Forces and potentials from energy bounds for ¹Σg⁺, ³Σu⁺ and ¹Σu⁺ in two electrons on four charges 1/2 (line, R = 3 bohr)

Two electrons move in the continuum around fixed point charges: X(1), X(2), X(3) and X(4) lie on a line in that order, with spacing R, where R = 3. In atomic units Ĥ = h₁ + h₂ + 1/r₁₂, with h = −∇²/2 − (1/2)/r_X(1) − (1/2)/r_X(2) − (1/2)/r_X(3) − (1/2)/r_X(4). Energies omit the Coulomb energy among the centres, 3·(1/4)/3 + 2·(1/4)/6 + (1/4)/9 ≈ 0.361. The point group is D∞h, of whose rotations about the z axis only multiples of 45° are used to sort the states. In each of the sectors ¹Σg⁺ (totally symmetric), ³Σu⁺ (transforming like z) and ¹Σu⁺, the levels are E₀ ≤ E₁ ≤ …, with each multiplet counted once. What does an enclosure of E₀ prove about the exact state?

Bounds are rounded outwards (lower ones and ρ down, upper ones up), and the factor 2λ + 2c − s is rounded up. Relative widths come from the printed numbers.

Certified lower bounds on the levels of h include −0.5530 (1σg), −0.4489 (1σu), −0.3322 (2σg) and −0.2246 (2σu). Their sums bound the levels of Ĥ, as the repulsion is positive. Bazley's projection, 1/r₁₂ ≥ (Q r₁₂ Q)⁻¹ with Q spanned by the pairs of 35 orbitals, restores part of it:

sector | some low configurations without repulsion | Bazley's E₀ ≥ | Bazley's E₁ ≥
¹Σg⁺ | (1σg)² −1.1060, (1σu)² −0.8978, 1σg 2σg −0.8852 | −0.8396 | −0.6893
³Σu⁺ | 1σg 1σu −1.0019, 1σu 2σg −0.7811, 1σg 2σu −0.7776 | −0.8171 | −0.6430
¹Σu⁺ | 1σg 1σu −1.0019, 1σu 2σg −0.7811, 1σg 2σu −0.7776 | −0.7277 | −0.6430

A normalized ψ of K correlated Gaussians has λ = ⟨Ĥ⟩ and r = (Ĥ − λ)ψ. Even with half its kinetic energy, h is certified to stay above −0.73. So with T the electrons' kinetic energy and any s > 0, Ĥ + c ≥ (T + s)/2 for c = 1.46 + s/2. Given ρ ≤ E₁ and μ ≥ ⟨r|(Ĥ + c)⁻¹|r⟩, the weighted Temple inequality bounds λ − E₀ by ε = μ(ρ + c)/(ρ − λ). Where Bazley's bound on E₀ is closer, ε is the distance to that. The part χ of ψ orthogonal to the exact state lies above ρ and has ⟨χ|Ĥ − E₀|χ⟩ ≤ ε, so ‖χ‖² ≤ b = ε/(ρ − λ) and ⟨χ|T|χ⟩ ≤ τ = 2ε + (2λ + 2c − s)b. By hydrogen's inequality ⟨χ|1/r|χ⟩ ≤ ‖χ‖‖∇χ‖, its 1/r₁₂ is at most √(bτ), and its Σ1/r over both electrons twice that. For an operator A ≥ 0, √⟨A⟩ obeys the triangle inequality, so the exact mean lies between the two values (√⟨ψ|A|ψ⟩ ± √⟨χ|A|χ⟩)², once the larger is divided by 1 − b. Each step is rounded outwards, with μ covering the rounding of λ, and each ± has one more unit in its last digit for the rounding of the root before it.

¹Σg⁺ has ρ = −0.69, s = 0.2 and c = 1.56. Some smaller bases give:

K | λ | μ | ε | b | τ | √(T in ψ) ± √τ | exact T
32 | −0.83633 | 0.000291 | 0.00174 | 0.0119 | 0.0184 | 0.584 ± 0.137 | [0.19, 0.53]
64 | −0.836435 | 3.40×10⁻⁵ | 0.000203 | 0.00139 | 0.00215 | 0.5840 ± 0.0465 | [0.28, 0.40]
128 | −0.8364460 | 2.93×10⁻⁶ | 0.0000175 | 0.000120 | 0.000185 | 0.5840 ± 0.0138 | [0.325, 0.358]

At K = 256 (52 s), λ = −0.83644701 and μ = 2.96×10⁻⁷. Rounding up, ε = 0.00000176, b = 0.00000176/0.14644701 = 1.21×10⁻⁵, τ = 2·0.00000176 + 1.25·1.21×10⁻⁵ = 1.87×10⁻⁵ and √(bτ) = 1.51×10⁻⁵.

A | mean in ψ | its root ± √(bound in χ) | exact mean | relative width
T | 0.341063 | 0.58401 ± 0.00434 | [0.336, 0.347] | 3.2%
1/r₁₂ | 0.200858 | 0.44817 ± 0.00390 | [0.1973, 0.2044] | 3.5%
Σ1/r_X(1) | 0.589272 | 0.76764 ± 0.00551 | [0.580, 0.598] | 3.1%
Σ1/r_X(2) | 0.789096 | 0.88831 ± 0.00551 | [0.779, 0.799] | 2.5%

³Σu⁺ has ρ = −0.643, s = 0.5 and c = 1.71. Some smaller bases give:

K | λ | μ | ε | b | τ | √(T in ψ) ± √τ | exact T
32 | −0.81546 | 0.000190 | 0.00118 | 0.00685 | 0.0112 | 0.624 ± 0.107 | [0.26, 0.54]
64 | −0.815534 | 2.00×10⁻⁵ | 0.000124 | 0.000719 | 0.00118 | 0.6239 ± 0.0345 | [0.347, 0.434]
128 | −0.81554163 | 1.58×10⁻⁶ | 0.00000978 | 5.67×10⁻⁵ | 9.28×10⁻⁵ | 0.62391 ± 0.00965 | [0.377, 0.402]

At K = 256 (44 s), λ = −0.81554212 and μ = 2.11×10⁻⁷. Rounding up, ε = 0.00000131, b = 0.00000131/0.17254212 = 7.60×10⁻⁶, τ = 2·0.00000131 + 1.29·7.60×10⁻⁶ = 1.25×10⁻⁵ and √(bτ) = 9.75×10⁻⁶.

A | mean in ψ | its root ± √(bound in χ) | exact mean | relative width
T | 0.389263 | 0.62391 ± 0.00355 | [0.3848, 0.3938] | 2.3%
1/r₁₂ | 0.167390 | 0.40913 ± 0.00314 | [0.1648, 0.1700] | 3.1%
Σ1/r_X(1) | 0.631718 | 0.79481 ± 0.00443 | [0.624, 0.639] | 2.4%
Σ1/r_X(2) | 0.740477 | 0.86051 ± 0.00443 | [0.732, 0.749] | 2.3%

¹Σu⁺ has ρ = −0.643, s = 0.5 and c = 1.71. Some smaller bases give:

K | λ | μ | ε | b | τ | √(T in ψ) ± √τ | exact T
32 | −0.72366 | 0.000465 | 0.00404 | 0.0501 | 0.0823 | 0.604 ± 0.288 | [0.09, 0.84]
64 | −0.723849 | 6.12×10⁻⁵ | 0.000808 | 0.0100 | 0.0165 | 0.604 ± 0.130 | [0.22, 0.55]
128 | −0.7238723 | 5.54×10⁻⁶ | 0.0000731 | 0.000904 | 0.00149 | 0.6039 ± 0.0388 | [0.319, 0.414]

At K = 256 (46 s), λ = −0.72387420 and μ = 6.52×10⁻⁷. Rounding up, ε = 0.00000861, b = 0.00000861/0.08087420 = 0.000107, τ = 2·0.00000861 + 1.48·0.000107 = 0.000176 and √(bτ) = 0.000138.

A | mean in ψ | its root ± √(bound in χ) | exact mean | relative width
T | 0.36468 | 0.6039 ± 0.0134 | [0.348, 0.382] | 9.3%
1/r₁₂ | 0.20529 | 0.4531 ± 0.0119 | [0.194, 0.217] | 11%
Σ1/r_X(1) | 0.56030 | 0.7485 ± 0.0168 | [0.535, 0.586] | 9.1%
Σ1/r_X(2) | 0.73354 | 0.8565 ± 0.0168 | [0.705, 0.763] | 7.9%

The total energy E is E₀ ∈ [λ − ε, λ] plus the centres' own [0.3611, 0.3612]. The virial theorem gives the force on a uniform stretch, −R dE/dR = E + ⟨T⟩:

state | E | E + ⟨T⟩ | dE/dR | the frame tends to
¹Σg⁺ | [−0.4754, −0.4752] | [−0.1394, −0.1282] | [0.0427, 0.0465] | shrink
³Σu⁺ | [−0.4545, −0.4543] | [−0.0697, −0.0605] | [0.0201, 0.0233] | shrink
¹Σu⁺ | [−0.3628, −0.3626] | [−0.0148, 0.0194] | [−0.007, 0.005] | undecided

The exact means are ordered (with overlapping ones in braces) as follows.
T: ¹Σg⁺ < ¹Σu⁺ < ³Σu⁺
1/r₁₂: ³Σu⁺ < {¹Σu⁺, ¹Σg⁺}
Σ1/r_X(1): {¹Σu⁺, ¹Σg⁺} < ³Σu⁺
Σ1/r_X(2): {¹Σu⁺, ³Σu⁺} < ¹Σg⁺